# Selected configuration interaction with a rigorous bound on everything left out: two C–H σ bonds of the molecule CC=[SiH]C with its C4–H12 bond stretched to 2.35 Å

The molecule C₃H₈Si (SMILES CC=[SiH]C, with its heavy atoms numbered from the left), with its C4–H12 bond stretched from 1.09 to 2.35 Å. Bond lengths in Å: C4–H10 1.09. We keep 4 electrons in 4 localized RHF/6-31G orbitals, and freeze the other 36. Filled in the mean field: 1 = σ(C4–H10), 2 = σ(C4–H12). Empty: 3 = σ*(C4–H12), 4 = σ*(C4–H10). The exchange integrals (pq|pq) listed below are rounded up, to keep the repulsion positive.

H = Σ h_pq E_pq + ½ Σ (pq|rs) (E_pq E_rs − δ_qr E_ps), where E_pq = a†_p↑ a_q↑ + a†_p↓ a_q↓. It is defined by these rounded integrals, in millihartree, with h_pq = h_qp and (pq|rs) = (qp|rs) = (rs|pq). Any others are zero.
h11 = −1993, h22 = −1345, h33 = −1325, h44 = −1099, h12 = −27, h13 = −28, h14 = −94, h23 = −215, h24 = −29, h34 = −43
(11|11) = 686, (11|22) = 304, (11|33) = 377, (11|44) = 635, (22|22) = 411, (22|33) = 424, (22|44) = 297, (33|33) = 482, (33|44) = 370, (44|44) = 639
(12|12) = 15, (13|13) = 26, (14|14) = 158, (23|23) = 165, (24|24) = 10, (34|34) = 20
(11|12) = −6, (11|13) = −2, (11|14) = 2, (11|23) = 131, (11|24) = 20, (11|34) = 5, (22|12) = 15, (22|13) = 16, (22|14) = 50, (22|23) = −29, (22|34) = 7, (33|12) = 13, (33|13) = 15, (33|14) = 83, (33|23) = 19, (33|24) = 1, (33|34) = 3, (44|12) = −8, (44|13) = −3, (44|14) = −21, (44|23) = 128, (44|24) = 18, (44|34) = 1
(12|13) = 19, (12|14) = 11, (12|23) = 2, (12|24) = 8, (12|34) = 13, (13|14) = 8, (13|23) = 3, (13|24) = 12, (13|34) = 19, (14|23) = 43, (14|24) = −8, (14|34) = −5, (23|24) = 5, (23|34) = −4, (24|34) = 13

Proved bounds are rounded outwards, and the gaps between them come from the printed numbers. Means, estimates and other approximate numbers below are rounded one at a time, so a list of them can miss its exact total in the last digit, and one that shows as zero may just be small.

Let E be the lowest energy of 4 electrons with total spin 0. Diagonalizing H among a few configurations gives an upper bound, and second-order perturbation theory estimates what the others add. The aim is to turn that estimate into a lower bound, without using any matrix element between two of the others. Write n1 = E_11, T12 = E_12 + E_21 and so on.

## A cheap bound that depends only on the occupations

Let δn = n − (2, 2, 0, 0), and let X_pq be δn_p for p = q and T_pq for p < q. Let W = ½ Σ (pq|rs) X_pq X_rs, summed over p ≤ q and r ≤ s. Then H − W is a one-electron operator, which is h plus the mean field's Hartree potential, less its Hartree energy and the self-interaction ½ Σ (pr|rq) E_pq:
H − W = −4752 − 455.5 δn1 − 215.5 δn2 − 69.5 δn3 + 351.5 δn4 − 11 T12 − 5 T13 + 6 T14 − 22 T23 − 1.5 T24 − 27.5 T34
Completing the square on each T in W leaves a screened repulsion between the δn alone. Rounded, with its diagonal lowered until an exact Cholesky factorization shows that W − W′ is a sum of squares, it is
W′ = 227.5 δn1² + 186 δn2² + 213 δn3² + 204.5 δn4² + 354 δn1 δn2 + 362 δn1 δn3 + 410 δn1 δn4 + 392 δn2 δn3 + 354 δn2 δn4 + 364 δn3 δn4
Squaring a_p ± a_q and its adjoint shows that ±T_pq is at most n_p + n_q, at most 4 − n_p − n_q, and so at most 2. Bound each T in H − W by the first of these if the mean field puts fewer than two electrons in p and q, by the second if it puts more, and otherwise by 2. Then H ≥ M, where
M = −4821 − 444.5 δn1 − 204.5 δn2 − 97 δn3 + 324 δn4 + W′

From here on, write the occupations in a row, and measure energies from that of the mean-field determinant 2200, which is −4393. M is −428 there, so it is a poor bound by itself. But it is positive for most occupations, and only four of the 19 ways to occupy the orbitals with this spin have M ≤ 0:
2200: −428, 2110: −313.5, 2020: −185, 1210: −2

## Completing the square on the coupling

Let P project on some chosen occupations, with all their spin couplings, and Q on the rest. Take an energy L below the M of all the rest, and let D = Q (M − L) Q and C = Q H P. Then
H − L = (D + C)† D⁻¹ (D + C) + Q (H − M) Q + [P (H − L) P − C† D⁻¹ C].
The first two terms are nonnegative, so E ≥ L whenever the small matrix in brackets is. That matrix is second-order perturbation theory, with M in its denominators in place of the true energies. In each round below, the matrix in brackets was checked to be positive in exact arithmetic, and the upper bound, which is the lowest eigenvalue of PHP rounded up, was checked too. We stop if the two bounds differ by less than 1 millihartree plus 12% of the upper bound's size. Start with P as the occupations just listed.

## Round 1

P has four states. The upper bound is −63.0, and the highest L that works is −90.6. The lowest eigenvector x of the matrix in brackets has its main weights of about 0.87 on 2200 and 0.12 on 2020.
For the main occupations outside P, the table shows the length v of the part of Hx that has them, the mean energy H̄ of that part, and how much it lowers the energy of x in perturbation theory and in the bound. The table has up to ten of them, those for which its last column is largest.

| occupations | v | H̄ | M | v²/(H̄ − L) | v²/(M − L) |
| --- | --- | --- | --- | --- | --- |
| 2011 | 25.3 | 899 | 241.5 | 0.6 | 1.9 |
| 1201 | 4.8 | 992 | 362.5 | 0.0 | 0.1 |
| 1111 | 54.0 | 1167 | 479 | 2.3 | 5.1 |
| 1102 | 11.0 | 1511 | 926.5 | 0.1 | 0.1 |
| 1021 | 22.5 | 1374 | 609.5 | 0.3 | 0.7 |
| 0220 | 17.2 | 1312 | 581 | 0.2 | 0.4 |
| 0211 | 9.3 | 1347 | 835.5 | 0.1 | 0.1 |
| 0202 | 147.6 | 1723 | 1197 | 12.0 | 16.9 |
| 0112 | 10.1 | 2057 | 1315.5 | 0.0 | 0.1 |
| 0022 | 55.5 | 2106 | 1448 | 1.4 | 2.0 |

Summed over everything outside P, with unrounded values, the energy of x is lowered by about 17.2 in perturbation theory and by 27.5 in the bound.
In the table, the difference is largest for 2011, 1111 and 0202, so move those into P.

## Round 2

P has eight states. The upper bound is −78.0, and the highest L that works is −83.4. The lowest eigenvector x of the matrix in brackets has its main weights of about 0.86 on 2200 and 0.13 on 2020.

Summed over everything outside P, with unrounded values, the energy of x is lowered by about 3.5 in perturbation theory and by 5.5 in the bound.
The two bounds are now close, so stop here.

## Result

So −4476.4 ≤ E ≤ −4471.0 is proved for this Hamiltonian. The window is 5.4 millihartree wide, against the 78 by which the upper bound lies below the mean-field determinant. Diagonalizing in floating point gives E ≈ −4474.4, which isn't part of the proof.

# The same method for two As–H σ bonds and one lone pair of arsine with the three bonds at As in one plane

Arsine (AsH₃, SMILES [AsH3]), with the three bonds at As in one plane. Bond lengths in Å: As–H2, As–H3 1.50. We keep 6 electrons in 5 localized RHF/def2-SVP orbitals, and freeze the other 30. Filled in the mean field: 1 = σ(As–H2), 2 = σ(As–H3), 3 = p(As). Empty: 4 = σ*(As–H2), 5 = σ*(As–H3). The exchange integrals (pq|pq) listed below are rounded up, to keep the repulsion positive.

H = Σ h_pq E_pq + ½ Σ (pq|rs) (E_pq E_rs − δ_qr E_ps), where E_pq = a†_p↑ a_q↑ + a†_p↓ a_q↓. It is defined by these rounded integrals, in units of 5 millihartree, with h_pq = h_qp and (pq|rs) = (qp|rs) = (rs|pq). Any others are zero.
h11 = −480, h22 = −480, h33 = −388, h44 = −348, h55 = −348, h12 = −24, h14 = −21, h15 = −12, h24 = −12, h25 = −21, h45 = −18
(11|11) = 114, (11|22) = 56, (11|33) = 67, (11|44) = 101, (11|55) = 59, (22|22) = 114, (22|33) = 67, (22|44) = 59, (22|55) = 101, (33|33) = 76, (33|44) = 65, (33|55) = 65, (44|44) = 99, (44|55) = 59, (55|55) = 99
(12|12) = 2, (13|13) = 6, (14|14) = 24, (15|15) = 4, (23|23) = 6, (24|24) = 4, (25|25) = 24, (34|34) = 4, (35|35) = 4, (45|45) = 4
(11|12) = 1, (11|14) = −12, (11|15) = −3, (11|24) = 8, (11|25) = 10, (11|45) = 3, (22|12) = 1, (22|14) = 10, (22|15) = 8, (22|24) = −3, (22|25) = −12, (22|45) = 3, (33|12) = 3, (33|14) = 9, (33|15) = 1, (33|24) = 1, (33|25) = 9, (44|14) = −16, (44|15) = −2, (44|24) = 6, (44|25) = 9, (44|45) = 2, (55|14) = 9, (55|15) = 6, (55|24) = −2, (55|25) = −16, (55|45) = 2
(12|14) = 3, (12|15) = 1, (12|24) = 1, (12|25) = 3, (12|45) = 1, (13|23) = 3, (13|34) = 4, (13|35) = 2, (14|15) = 2, (14|24) = −2, (14|25) = 2, (14|45) = −1, (15|24) = 1, (15|25) = −2, (15|45) = 2, (23|34) = 2, (23|35) = 4, (24|25) = 2, (24|45) = 2, (25|45) = −1, (34|35) = 1

Let E be the lowest energy of 6 electrons with total spin 0.

## A cheap bound that depends only on the occupations

Let δn = n − (2, 2, 2, 0, 0), and let X_pq be δn_p for p = q and T_pq for p < q. Let W = ½ Σ (pq|rs) X_pq X_rs, summed over p ≤ q and r ≤ s. Then H − W is a one-electron operator, which is h plus the mean field's Hartree potential, less its Hartree energy and the self-interaction ½ Σ (pr|rq) E_pq:
H − W = −1724 − 81 δn1 − 81 δn2 − 16 δn3 + 34.5 δn4 + 34.5 δn5 − 14.5 T12 + 3.5 T14 − 3.5 T15 − 3.5 T24 + 3.5 T25 − 10.5 T45
Completing the square on each T in W leaves a screened repulsion between the δn alone. Rounded, with its diagonal lowered until an exact Cholesky factorization shows that W − W′ is a sum of squares, it is
W′ = 43.5 δn1² + 43.5 δn2² + 33.5 δn3² + 39 δn4² + 39 δn5² + 75 δn1 δn2 + 67 δn1 δn3 + 81 δn1 δn4 + 75 δn1 δn5 + 67 δn2 δn3 + 75 δn2 δn4 + 81 δn2 δn5 + 67 δn3 δn4 + 67 δn3 δn5 + 73 δn4 δn5
Squaring a_p ± a_q and its adjoint shows that ±T_pq is at most n_p + n_q, at most 4 − n_p − n_q, and so at most 2. Bound each T in H − W by the first of these if the mean field puts fewer than two electrons in p and q, by the second if it puts more, and otherwise by 2. Then H ≥ M, where
M = −1752 − 66.5 δn1 − 66.5 δn2 − 16 δn3 + 24 δn4 + 24 δn5 + W′

From here on, write the occupations in a row, and measure energies from that of the mean-field determinant 22200, which is −1660. M is −92 there, so it is a poor bound by itself. But it is positive for most occupations, and only five of the 45 ways to occupy the orbitals with this spin have M ≤ 0:
22200: −92, 22110: −46.5, 22101: −46.5, 21201: 0, 12210: 0

## Completing the square on the coupling

In each round below, the matrix in brackets was checked to be positive in exact arithmetic, and the upper bound, which is the lowest eigenvalue of PHP rounded up, was checked too. Start with P as the occupations just listed.

## Round 1

P has five states. The upper bound is 0.00, and the highest L that works is −13.64. The lowest eigenvector x of the matrix in brackets has its main weights of about 1.00 on 22200.

| occupations | v | H̄ | M | v²/(H̄ − L) | v²/(M − L) |
| --- | --- | --- | --- | --- | --- |
| 22020 | 4.11 | 175.0 | 10 | 0.09 | 0.71 |
| 22011 | 1.49 | 139.0 | 5 | 0.01 | 0.12 |
| 22002 | 4.11 | 175.0 | 10 | 0.09 | 0.71 |
| 21210 | 2.92 | 147.0 | 6 | 0.05 | 0.43 |
| 20220 | 3.97 | 381.0 | 119 | 0.04 | 0.12 |
| 20202 | 24.10 | 253.0 | 95 | 2.18 | 5.35 |
| 12201 | 2.92 | 147.0 | 6 | 0.05 | 0.43 |
| 11211 | 3.51 | 267.7 | 90 | 0.04 | 0.12 |
| 02220 | 24.10 | 253.0 | 95 | 2.18 | 5.35 |
| 02202 | 3.97 | 381.0 | 119 | 0.04 | 0.12 |

Summed over everything outside P, with unrounded values, the energy of x is lowered by about 4.89 in perturbation theory and by 13.75 in the bound.
In the table, the difference is largest for 20202 and 02220, so move those into P.

## Round 2

P has seven states. The upper bound is −4.47, and the highest L that works is −7.99. The lowest eigenvector x of the matrix in brackets has its main weights of about 0.98 on 22200.

| occupations | v | H̄ | M | v²/(H̄ − L) | v²/(M − L) |
| --- | --- | --- | --- | --- | --- |
| 22020 | 3.51 | 175.0 | 10 | 0.07 | 0.68 |
| 22011 | 1.47 | 139.0 | 5 | 0.01 | 0.17 |
| 22002 | 3.51 | 175.0 | 10 | 0.07 | 0.68 |
| 21210 | 2.36 | 147.0 | 6 | 0.04 | 0.40 |
| 20211 | 4.57 | 281.0 | 102 | 0.07 | 0.19 |
| 12201 | 2.36 | 147.0 | 6 | 0.04 | 0.40 |
| 11220 | 5.01 | 261.0 | 95 | 0.09 | 0.24 |
| 11211 | 3.19 | 254.3 | 90 | 0.04 | 0.10 |
| 11202 | 5.01 | 261.0 | 95 | 0.09 | 0.24 |
| 02211 | 4.57 | 281.0 | 102 | 0.07 | 0.19 |

Summed over everything outside P, with unrounded values, the energy of x is lowered by about 0.69 in perturbation theory and by 3.56 in the bound.
In the table, the difference is largest for 22020, 22011, 22002, 21210, 12201, 11220 and 11202, so move those into P.

## Round 3

P has 14 states. The upper bound is −4.92, and the highest L that works is −5.80. The lowest eigenvector x of the matrix in brackets has its main weights of about 0.98 on 22200.

| occupations | v | H̄ | M | v²/(H̄ − L) | v²/(M − L) |
| --- | --- | --- | --- | --- | --- |
| 20220 | 4.13 | 381.0 | 119 | 0.04 | 0.14 |
| 20211 | 5.14 | 281.0 | 102 | 0.09 | 0.25 |
| 20022 | 0.89 | 432.0 | 189 | 0.00 | 0.00 |
| 11211 | 2.14 | 283.7 | 90 | 0.02 | 0.05 |
| 10221 | 0.88 | 396.0 | 189 | 0.00 | 0.00 |
| 02211 | 5.14 | 281.0 | 102 | 0.09 | 0.25 |
| 02202 | 4.13 | 381.0 | 119 | 0.04 | 0.14 |
| 02022 | 0.89 | 432.0 | 189 | 0.00 | 0.00 |
| 01212 | 0.88 | 396.0 | 189 | 0.00 | 0.00 |
| 00222 | 4.53 | 498.0 | 274 | 0.04 | 0.07 |

Summed over everything outside P, with unrounded values, the energy of x is lowered by about 0.34 in perturbation theory and by 0.90 in the bound.
In the table, the difference is largest for 20220, 20211, 11211, 02211, 02202 and 00222, so move those into P.

## Round 4

P has 21 states. The upper bound is −5.23, and the highest L that works is −5.27. The lowest eigenvector x of the matrix in brackets has its main weights of about 0.98 on 22200.

Summed over everything outside P, with unrounded values, the energy of x is lowered by about 0.01 in perturbation theory and by 0.03 in the bound.
The two bounds are now close, so stop here.

## Result

So −1665.27 ≤ E ≤ −1665.23 is proved for this Hamiltonian. The window is 0.04 wide (about 0.20 millihartree), against the 5.23 by which the upper bound lies below the mean-field determinant. Diagonalizing in floating point gives E ≈ −1665.25, which isn't part of the proof.

# The same method for two As–H σ bonds and one lone pair of arsine with the three bonds at As each 8° out of plane

Arsine (AsH₃, SMILES [AsH3]), with the three bonds at As each 8° out of plane. Bond lengths in Å: As–H2, As–H3 1.50. We keep 6 electrons in 5 localized RHF/def2-SVP orbitals, and freeze the other 30. Filled in the mean field: 1 = σ(As–H2), 2 = σ(As–H3), 3 = sp(As). Empty: 4 = σ*(As–H2), 5 = σ*(As–H3). The exchange integrals (pq|pq) listed below are rounded up, to keep the repulsion positive.

H = Σ h_pq E_pq + ½ Σ (pq|rs) (E_pq E_rs − δ_qr E_ps), where E_pq = a†_p↑ a_q↑ + a†_p↓ a_q↓. It is defined by these rounded integrals, in millihartree, with h_pq = h_qp and (pq|rs) = (qp|rs) = (rs|pq). Any others are zero.
h11 = −2383, h22 = −2383, h33 = −1998, h44 = −1736, h55 = −1736, h12 = −107, h13 = −98, h14 = −100, h15 = −53, h23 = −98, h24 = −53, h25 = −100, h34 = −41, h35 = −41, h45 = −81
(11|11) = 574, (11|22) = 281, (11|33) = 325, (11|44) = 502, (11|55) = 295, (22|22) = 574, (22|33) = 325, (22|44) = 295, (22|55) = 502, (33|33) = 418, (33|44) = 324, (33|55) = 324, (44|44) = 488, (44|55) = 299, (55|55) = 488
(12|12) = 9, (13|13) = 23, (14|14) = 120, (15|15) = 19, (23|23) = 23, (24|24) = 19, (25|25) = 120, (34|34) = 22, (35|35) = 22, (45|45) = 17
(11|12) = 7, (11|13) = 10, (11|14) = −66, (11|15) = −11, (11|23) = −4, (11|24) = 39, (11|25) = 50, (11|34) = 23, (11|35) = −10, (11|45) = 16, (22|12) = 7, (22|13) = −4, (22|14) = 50, (22|15) = 40, (22|23) = 10, (22|24) = −11, (22|25) = −66, (22|34) = −10, (22|35) = 23, (22|45) = 16, (33|12) = 8, (33|13) = 24, (33|14) = 46, (33|15) = 1, (33|23) = 24, (33|24) = 1, (33|25) = 46, (33|34) = 14, (33|35) = 14, (33|45) = −8, (44|12) = 2, (44|13) = 7, (44|14) = −76, (44|15) = −8, (44|23) = 3, (44|24) = 27, (44|25) = 45, (44|34) = 16, (44|35) = −3, (44|45) = 9, (55|12) = 2, (55|13) = 3, (55|14) = 45, (55|15) = 27, (55|23) = 7, (55|24) = −8, (55|25) = −76, (55|34) = −3, (55|35) = 16, (55|45) = 9
(12|13) = −3, (12|14) = 14, (12|15) = 8, (12|23) = −3, (12|24) = 8, (12|25) = 14, (12|34) = −1, (12|35) = −1, (12|45) = 7, (13|14) = 4, (13|15) = −5, (13|23) = 8, (13|25) = 2, (13|34) = 18, (13|35) = 3, (13|45) = −3, (14|15) = 12, (14|23) = 2, (14|24) = −9, (14|25) = 9, (14|34) = −5, (14|35) = 1, (14|45) = −6, (15|24) = 5, (15|25) = −9, (15|34) = −4, (15|35) = 5, (15|45) = 12, (23|24) = −5, (23|25) = 4, (23|34) = 3, (23|35) = 18, (23|45) = −3, (24|25) = 12, (24|34) = 5, (24|35) = −4, (24|45) = 12, (25|34) = 1, (25|35) = −5, (25|45) = −6, (34|35) = −2, (34|45) = 1, (35|45) = 1

Let E be the lowest energy of 6 electrons with total spin 0.

## A cheap bound that depends only on the occupations

Let δn = n − (2, 2, 2, 0, 0), and let X_pq be δn_p for p = q and T_pq for p < q. Let W = ½ Σ (pq|rs) X_pq X_rs, summed over p ≤ q and r ≤ s. Then H − W is a one-electron operator, which is h plus the mean field's Hartree potential, less its Hartree energy and the self-interaction ½ Σ (pr|rq) E_pq:
H − W = −8670 − 395.5 δn1 − 395.5 δn2 − 116 δn3 + 173 δn4 + 173 δn5 − 65 T12 − 53.5 T13 + 12 T14 − 6.5 T15 − 53.5 T23 − 8.5 T24 + 12 T25 − 2 T34 − 2 T35 − 53 T45
Completing the square on each T in W leaves a screened repulsion between the δn alone. Rounded, with its diagonal lowered until an exact Cholesky factorization shows that W − W′ is a sum of squares, it is
W′ = 225.5 δn1² + 223.5 δn2² + 172.5 δn3² + 197.5 δn4² + 197.5 δn5² + 361 δn1 δn2 + 322 δn1 δn3 + 404 δn1 δn4 + 359 δn1 δn5 + 322 δn2 δn3 + 359 δn2 δn4 + 403 δn2 δn5 + 321 δn3 δn4 + 321 δn3 δn5 + 355 δn4 δn5
Squaring a_p ± a_q and its adjoint shows that ±T_pq is at most n_p + n_q, at most 4 − n_p − n_q, and so at most 2. Bound each T in H − W by the first of these if the mean field puts fewer than two electrons in p and q, by the second if it puts more, and otherwise by 2. Then H ≥ M, where
M = −8756 − 277 δn1 − 277 δn2 − 9 δn3 + 120 δn4 + 120 δn5 + W′

From here on, write the occupations in a row, and measure energies from that of the mean-field determinant 22200, which is −8348. M is −408 there, so it is a poor bound by itself. But it is positive for most occupations, and only three of the 45 ways to occupy the orbitals with this spin have M ≤ 0:
22200: −408, 22110: −230, 22101: −230

## Completing the square on the coupling

In each round below, the matrix in brackets was checked to be positive in exact arithmetic, and the upper bound, which is the lowest eigenvalue of PHP rounded up, was checked too. Start with P as the occupations just listed.

## Round 1

P has three states. The upper bound is 0.0, and the highest L that works is −68.1. The lowest eigenvector x of the matrix in brackets has its main weights of about 1.00 on 22200.

| occupations | v | H̄ | M | v²/(H̄ − L) | v²/(M − L) |
| --- | --- | --- | --- | --- | --- |
| 22020 | 22.1 | 996 | 46 | 0.5 | 4.3 |
| 22002 | 22.1 | 996 | 46 | 0.5 | 4.3 |
| 21102 | 11.5 | 971 | 178 | 0.1 | 0.5 |
| 20220 | 19.2 | 1868 | 634 | 0.2 | 0.5 |
| 20211 | 17.0 | 1383 | 506 | 0.2 | 0.5 |
| 20202 | 119.7 | 1242 | 458 | 10.9 | 27.2 |
| 11211 | 15.5 | 1280 | 421 | 0.2 | 0.5 |
| 02220 | 119.8 | 1242 | 462 | 11.0 | 27.1 |
| 02211 | 17.0 | 1383 | 512 | 0.2 | 0.5 |
| 02202 | 19.2 | 1868 | 642 | 0.2 | 0.5 |

Summed over everything outside P, with unrounded values, the energy of x is lowered by about 24.6 in perturbation theory and by 68.5 in the bound.
In the table, the difference is largest for 22020, 22002, 20202 and 02220, so move those into P.

## Round 2

P has seven states. The upper bound is −23.5, and the highest L that works is −40.4. The lowest eigenvector x of the matrix in brackets has its main weights of about 0.92 on 22200, 0.02 on 22110 and 0.03 on 22101.

| occupations | v | H̄ | M | v²/(H̄ − L) | v²/(M − L) |
| --- | --- | --- | --- | --- | --- |
| 21210 | 13.0 | 717 | 51 | 0.2 | 1.8 |
| 21201 | 12.0 | 712 | 7 | 0.2 | 3.0 |
| 21102 | 44.8 | 971 | 178 | 2.0 | 9.2 |
| 20211 | 27.5 | 1383 | 506 | 0.5 | 1.4 |
| 12210 | 11.4 | 712 | 8 | 0.2 | 2.7 |
| 12201 | 16.6 | 717 | 53 | 0.4 | 3.0 |
| 12120 | 43.2 | 971 | 178 | 1.8 | 8.5 |
| 11220 | 26.1 | 1271 | 460 | 0.5 | 1.4 |
| 11202 | 26.2 | 1271 | 462 | 0.5 | 1.4 |
| 02211 | 27.3 | 1383 | 512 | 0.5 | 1.3 |

Summed over everything outside P, with unrounded values, the energy of x is lowered by about 8.4 in perturbation theory and by 38.3 in the bound.
In the table, the difference is largest for 21210, 21201, 21102, 12210, 12201 and 12120, so move those into P.

## Round 3

P has 13 states. The upper bound is −24.1, and the highest L that works is −32.2. The lowest eigenvector x of the matrix in brackets has its main weights of about 0.98 on 22200.

| occupations | v | H̄ | M | v²/(H̄ − L) | v²/(M − L) |
| --- | --- | --- | --- | --- | --- |
| 21111 | 10.6 | 944 | 182 | 0.1 | 0.5 |
| 20220 | 16.7 | 1868 | 634 | 0.1 | 0.4 |
| 20211 | 28.7 | 1383 | 506 | 0.6 | 1.5 |
| 12111 | 10.4 | 945 | 183 | 0.1 | 0.5 |
| 11220 | 25.3 | 1271 | 460 | 0.5 | 1.3 |
| 11211 | 14.3 | 1233 | 421 | 0.2 | 0.5 |
| 11202 | 24.7 | 1271 | 462 | 0.5 | 1.2 |
| 02211 | 28.1 | 1383 | 512 | 0.6 | 1.5 |
| 02202 | 16.5 | 1868 | 642 | 0.1 | 0.4 |
| 00222 | 24.9 | 2468 | 1320 | 0.2 | 0.5 |

Summed over everything outside P, with unrounded values, the energy of x is lowered by about 3.2 in perturbation theory and by 9.0 in the bound.
In the table, the difference is largest for 21111, 20220, 20211, 12111, 11220, 11211, 11202, 02211, 02202 and 00222, so move those into P.

## Round 4

P has 26 states. The upper bound is −26.7, and the highest L that works is −29.9. The lowest eigenvector x of the matrix in brackets has its main weights of about 0.62 on 22200, 0.02 on 22020, 0.02 on 22002, 0.14 on 21111 and 0.14 on 12111.

Summed over everything outside P, with unrounded values, the energy of x is lowered by about 24.5 in perturbation theory and by 388.9 in the bound.
The two bounds are now close, so stop here.

## Result

So −8377.9 ≤ E ≤ −8374.7 is proved for this Hamiltonian. The window is 3.2 millihartree wide, against the 26.7 by which the upper bound lies below the mean-field determinant. Diagonalizing in floating point gives E ≈ −8374.9, which isn't part of the proof.

# The same method for two As–H σ bonds and one lone pair of arsine with the three bonds at As each 40° out of plane

Arsine (AsH₃, SMILES [AsH3]), with the three bonds at As each 40° out of plane. Bond lengths in Å: As–H2, As–H3 1.50. We keep 6 electrons in 5 localized RHF/def2-SVP orbitals, and freeze the other 30. Filled in the mean field: 1 = σ(As–H2), 2 = σ(As–H3), 3 = sp(As). Empty: 4 = σ*(As–H2), 5 = σ*(As–H3). The exchange integrals (pq|pq) listed below are rounded up, to keep the repulsion positive.

H = Σ h_pq E_pq + ½ Σ (pq|rs) (E_pq E_rs − δ_qr E_ps), where E_pq = a†_p↑ a_q↑ + a†_p↓ a_q↓. It is defined by these rounded integrals, in units of 5 millihartree, with h_pq = h_qp and (pq|rs) = (qp|rs) = (rs|pq). Any others are zero.
h11 = −470, h22 = −470, h33 = −440, h44 = −347, h55 = −347, h12 = −24, h13 = −27, h14 = −15, h15 = −12, h23 = −27, h24 = −12, h25 = −15, h34 = −19, h35 = −19, h45 = 4
(11|11) = 114, (11|22) = 62, (11|33) = 61, (11|44) = 97, (11|55) = 61, (22|22) = 114, (22|33) = 61, (22|44) = 61, (22|55) = 97, (33|33) = 97, (33|44) = 67, (33|55) = 67, (44|44) = 92, (44|55) = 62, (55|55) = 92
(12|12) = 3, (13|13) = 4, (14|14) = 25, (15|15) = 3, (23|23) = 4, (24|24) = 3, (25|25) = 25, (34|34) = 9, (35|35) = 9, (45|45) = 3
(11|12) = 3, (11|13) = 5, (11|14) = −17, (11|15) = 4, (11|24) = 4, (11|25) = 7, (11|34) = 12, (11|45) = 3, (22|12) = 3, (22|14) = 7, (22|15) = 4, (22|23) = 5, (22|24) = 4, (22|25) = −17, (22|35) = 12, (22|45) = 3, (33|12) = −1, (33|13) = 2, (33|14) = 12, (33|15) = −1, (33|23) = 2, (33|24) = −1, (33|25) = 12, (33|34) = −2, (33|35) = −2, (33|45) = −2, (44|12) = 2, (44|13) = 2, (44|14) = −14, (44|15) = 2, (44|23) = 1, (44|24) = 3, (44|25) = 8, (44|34) = 7, (44|35) = 1, (44|45) = 2, (55|12) = 2, (55|13) = 1, (55|14) = 8, (55|15) = 3, (55|23) = 2, (55|24) = 2, (55|25) = −14, (55|34) = 1, (55|35) = 7, (55|45) = 2
(12|15) = 2, (12|24) = 2, (12|34) = 1, (12|35) = 1, (12|45) = 2, (13|14) = 2, (13|23) = −1, (13|25) = 1, (13|34) = 4, (13|35) = −2, (14|23) = 1, (14|24) = −1, (14|25) = 3, (14|34) = −2, (14|45) = −1, (15|24) = 2, (15|25) = −1, (15|34) = 1, (15|35) = 1, (15|45) = 2, (23|25) = 2, (23|34) = −2, (23|35) = 4, (24|34) = 1, (24|35) = 1, (24|45) = 2, (25|35) = −2, (25|45) = −1, (34|35) = −2, (34|45) = 1, (35|45) = 1

Let E be the lowest energy of 6 electrons with total spin 0.

## A cheap bound that depends only on the occupations

Let δn = n − (2, 2, 2, 0, 0), and let X_pq be δn_p for p = q and T_pq for p < q. Let W = ½ Σ (pq|rs) X_pq X_rs, summed over p ≤ q and r ≤ s. Then H − W is a one-electron operator, which is h plus the mean field's Hartree potential, less its Hartree energy and the self-interaction ½ Σ (pr|rq) E_pq:
H − W = −1795 − 70.5 δn1 − 70.5 δn2 − 63.5 δn3 + 37 δn4 + 37 δn5 − 15.5 T12 − 16 T13 + 0.5 T14 − 16 T23 + 0.5 T25 − 3 T34 − 3 T35 + 11 T45
Completing the square on each T in W leaves a screened repulsion between the δn alone. Rounded, with its diagonal lowered until an exact Cholesky factorization shows that W − W′ is a sum of squares, it is
W′ = 39 δn1² + 39 δn2² + 41.5 δn3² + 36 δn4² + 36 δn5² + 64 δn1 δn2 + 65 δn1 δn3 + 73 δn1 δn4 + 65 δn1 δn5 + 65 δn2 δn3 + 65 δn2 δn4 + 73 δn2 δn5 + 70 δn3 δn4 + 70 δn3 δn5 + 67 δn4 δn5
Squaring a_p ± a_q and its adjoint shows that ±T_pq is at most n_p + n_q, at most 4 − n_p − n_q, and so at most 2. Bound each T in H − W by the first of these if the mean field puts fewer than two electrons in p and q, by the second if it puts more, and otherwise by 2. Then H ≥ M, where
M = −1809 − 39 δn1 − 39 δn2 − 31.5 δn3 + 26 δn4 + 26 δn5 + W′

From here on, write the occupations in a row, and measure energies from that of the mean-field determinant 22200, which is −1721. M is −88 there, so it is a poor bound by itself. But it is positive for most occupations, and only seven of the 45 ways to occupy the orbitals with this spin have M ≤ 0:
22200: −88, 22110: −23, 22101: −23, 21210: −13, 21201: −21, 12210: −21, 12201: −13

## Completing the square on the coupling

In each round below, the matrix in brackets was checked to be positive in exact arithmetic, and the upper bound, which is the lowest eigenvalue of PHP rounded up, was checked too. Start with P as the occupations just listed.

## Round 1

P has seven states. The upper bound is −0.03, and the highest L that works is −20.94. The lowest eigenvector x of the matrix in brackets has its main weights of about 1.00 on 22200.

| occupations | v | H̄ | M | v²/(H̄ − L) | v²/(M − L) |
| --- | --- | --- | --- | --- | --- |
| 22020 | 9.05 | 285.0 | 57 | 0.27 | 1.05 |
| 22011 | 2.71 | 258.0 | 52 | 0.03 | 0.10 |
| 22002 | 9.05 | 285.0 | 57 | 0.27 | 1.05 |
| 21102 | 3.07 | 219.0 | 38 | 0.04 | 0.16 |
| 20220 | 3.00 | 334.0 | 82 | 0.03 | 0.09 |
| 20202 | 25.01 | 234.0 | 50 | 2.45 | 8.82 |
| 12120 | 3.07 | 219.0 | 38 | 0.04 | 0.16 |
| 11211 | 5.30 | 236.2 | 47 | 0.11 | 0.41 |
| 02220 | 25.01 | 234.0 | 50 | 2.45 | 8.82 |
| 02202 | 3.00 | 334.0 | 82 | 0.03 | 0.09 |

Summed over everything outside P, with unrounded values, the energy of x is lowered by about 5.77 in perturbation theory and by 21.00 in the bound.
In the table, the difference is largest for 20202 and 02220, so move those into P.

## Round 2

P has nine states. The upper bound is −5.27, and the highest L that works is −10.73. The lowest eigenvector x of the matrix in brackets has its main weights of about 0.97 on 22200, 0.02 on 20202 and 0.02 on 02220.

| occupations | v | H̄ | M | v²/(H̄ − L) | v²/(M − L) |
| --- | --- | --- | --- | --- | --- |
| 22020 | 8.89 | 285.0 | 57 | 0.27 | 1.17 |
| 22011 | 2.41 | 258.0 | 52 | 0.02 | 0.09 |
| 22002 | 8.89 | 285.0 | 57 | 0.27 | 1.17 |
| 21111 | 2.10 | 227.4 | 41 | 0.02 | 0.09 |
| 21102 | 7.29 | 219.0 | 38 | 0.23 | 1.09 |
| 12120 | 7.29 | 219.0 | 38 | 0.23 | 1.09 |
| 11220 | 4.45 | 235.0 | 52 | 0.08 | 0.32 |
| 11211 | 5.13 | 212.8 | 47 | 0.12 | 0.46 |
| 11202 | 4.45 | 235.0 | 52 | 0.08 | 0.32 |
| 00222 | 6.29 | 476.0 | 192 | 0.08 | 0.20 |

Summed over everything outside P, with unrounded values, the energy of x is lowered by about 1.50 in perturbation theory and by 6.37 in the bound.
In the table, the difference is largest for 22020, 22002, 21102, 12120, 11220, 11211 and 11202, so move those into P.

## Round 3

P has 17 states. The upper bound is −6.31, and the highest L that works is −7.36. The lowest eigenvector x of the matrix in brackets has its main weights of about 0.97 on 22200.

| occupations | v | H̄ | M | v²/(H̄ − L) | v²/(M − L) |
| --- | --- | --- | --- | --- | --- |
| 22011 | 4.53 | 258.0 | 52 | 0.08 | 0.35 |
| 21111 | 1.94 | 220.8 | 41 | 0.02 | 0.08 |
| 20220 | 2.70 | 334.0 | 82 | 0.02 | 0.08 |
| 20211 | 2.50 | 257.0 | 61 | 0.02 | 0.09 |
| 20022 | 2.06 | 509.0 | 183 | 0.01 | 0.02 |
| 12111 | 1.94 | 220.8 | 41 | 0.02 | 0.08 |
| 02211 | 2.50 | 257.0 | 61 | 0.02 | 0.09 |
| 02202 | 2.70 | 334.0 | 82 | 0.02 | 0.08 |
| 02022 | 2.06 | 509.0 | 183 | 0.01 | 0.02 |
| 00222 | 5.70 | 476.0 | 192 | 0.07 | 0.16 |

Summed over everything outside P, with unrounded values, the energy of x is lowered by about 0.30 in perturbation theory and by 1.12 in the bound.
In the table, the difference is largest for 22011, 21111, 20220, 20211, 12111, 02211, 02202 and 00222, so move those into P.

## Round 4

P has 27 states. The upper bound is −6.57, and the highest L that works is −6.66. The lowest eigenvector x of the matrix in brackets has its main weights of about 0.97 on 22200.

Summed over everything outside P, with unrounded values, the energy of x is lowered by about 0.03 in perturbation theory and by 0.09 in the bound.
The two bounds are now close, so stop here.

## Result

So −1727.66 ≤ E ≤ −1727.57 is proved for this Hamiltonian. The window is 0.09 wide (about 0.45 millihartree), against the 6.57 by which the upper bound lies below the mean-field determinant. Diagonalizing in floating point gives E ≈ −1727.60, which isn't part of the proof.